Quantum Max Cut on a graph with 10 vertices and 18 edges

On 10 qubits, hᵢⱼ = (1 − SWAPᵢⱼ)/2 projects on a singlet. Bound the top eigenvalue λ of Σ hᵢⱼ over the 18 edges 1–2, 1–4, 1–9, 2–3, 2–8, 3–4, 3–7, 4–5, 4–6, 5–6, 5–9, 5–10, 6–7, 6–10, 7–8, 7–10, 8–9, 9–10.

Bounds are rounded outwards (lower ones down, upper ones up). Percentages come from the printed bounds, and the share of λ that the matching achieves is rounded down.

Any state's score bounds λ from below. A maximum cut, {1,3,5,6,8,10} | {2,4,7,9}, misses 5–6, 5–10, 6–10, and scores 15/2 as a product state. Singlets on the matching 1–9, 2–8, 3–7, 4–6, 5–10 leave 1/4 on the other edges, and score 5 + 13/4 = 8.25.

From above, a star of d edges has Σh ≤ (d+1)/2, so the positive parts of 2⟨h⟩ − 1 form a fractional matching. Its dual, yᵢ + yⱼ ≥ 1 with y = 1/2 on every vertex, gives λ ≤ (18 + 5)/2 = 11.5.

Squares of Hermitian operators are nonnegative, and expand by h² = h and {hᵢⱼ, hᵢₖ} = (hᵢⱼ + hᵢₖ − hⱼₖ)/2. Images are under the 6 symmetries generated by (1 3)(5 6)(7 9) and (3 8)(4 9)(6 10).
  (2 − (h₁,₂ + h₁,₄ + h₁,₉))² = 4 − 2(h₁,₂ + h₁,₄ + h₁,₉) − 0.5(h₂,₄ + h₂,₉ + h₄,₉), weight 3, 3 images
  (3 − 2(h₄,₅ + h₄,₆ + h₅,₆))² = 9 − 6(h₄,₅ + h₄,₆ + h₅,₆), weight 1, 3 images
The weighted sum is ≥ 0, with constant 3×3×4 + 3×9 = 63. Dropping non-edges, each coefficient of −h should reach 6:
  1–2, 2–3, 2–8: 3×2 = 6
  1–4, 1–9, 3–4, 3–7, 7–8, 8–9: 3×2 = 6
  4–5, 4–6, 5–9, 6–7, 7–10, 9–10: 6
  5–6, 5–10, 6–10: 6
So λ ≤ 63/6 = 10.5.

Diagonalization certifies 9.85824 ≤ λ ≤ 9.85825. Measured from the lower end, the stars are 17% off and these squares 6.5%. At level k of a hierarchy, a semidefinite program finds the best sum of squares of degree-k polynomials in Paulis or swaps:
  Pauli level 1 (12 moments): λ ≤ 14.1088, 43% off
  swap level 1 (132 moments): λ ≤ 10.1157, 2.6% off
  Pauli level 2 (132 moments, 0.1 s): λ ≤ 9.9694, 1.1% off
  swap level 1 plus products of two edges (599 moments, 1 s): λ ≤ 9.85825, <0.001% off

Uncertified ⟨h⟩ at swap level 1 (in brackets, one of several top eigenstates, symmetrized), for one edge of each symmetry class: 0.65 (0.65) on 1–2, 0.64 (0.64) on 1–4, 0.47 (0.43) on 4–5, 0.50 (0.50) on 5–6. The relaxation puts 7.540 on the 21 pairs within {1,2,3,4,7,8,9}, where a total spin ≥ 1/2 allows (7 − 1)(7 + 3)/8 = 7.5. That constraint alone gives 10.1100, closing 2% of the gap.

Total spin 5 scores 0. For each lower total spin S, the top eigenvalue, and its bound from swap level 1 with ⟨hS²⟩ = S(S+1)⟨h⟩ imposed:
  S = 4, irrep [9,1], dimension 10 − 1 = 9: x/2 ≈ 3.225, where x² − 8x + 10 = 0; bound 3.273
  S = 3, irrep [8,2], dimension 45 − 10 = 35: 6.018; bound 6.192
  S = 2, irrep [7,3], dimension 120 − 45 = 75: 8.082; bound 8.298
  S = 1, irrep [6,4], dimension 210 − 120 = 90: 9.404; bound 9.619
  S = 0, irrep [5,5], dimension 252 − 210 = 42: 9.858; bound 10.048
Only S = 0 has a bound reaching λ.

By the printed squares alone, the matching achieves 8.25/10.5 ≥ 78.5% of λ.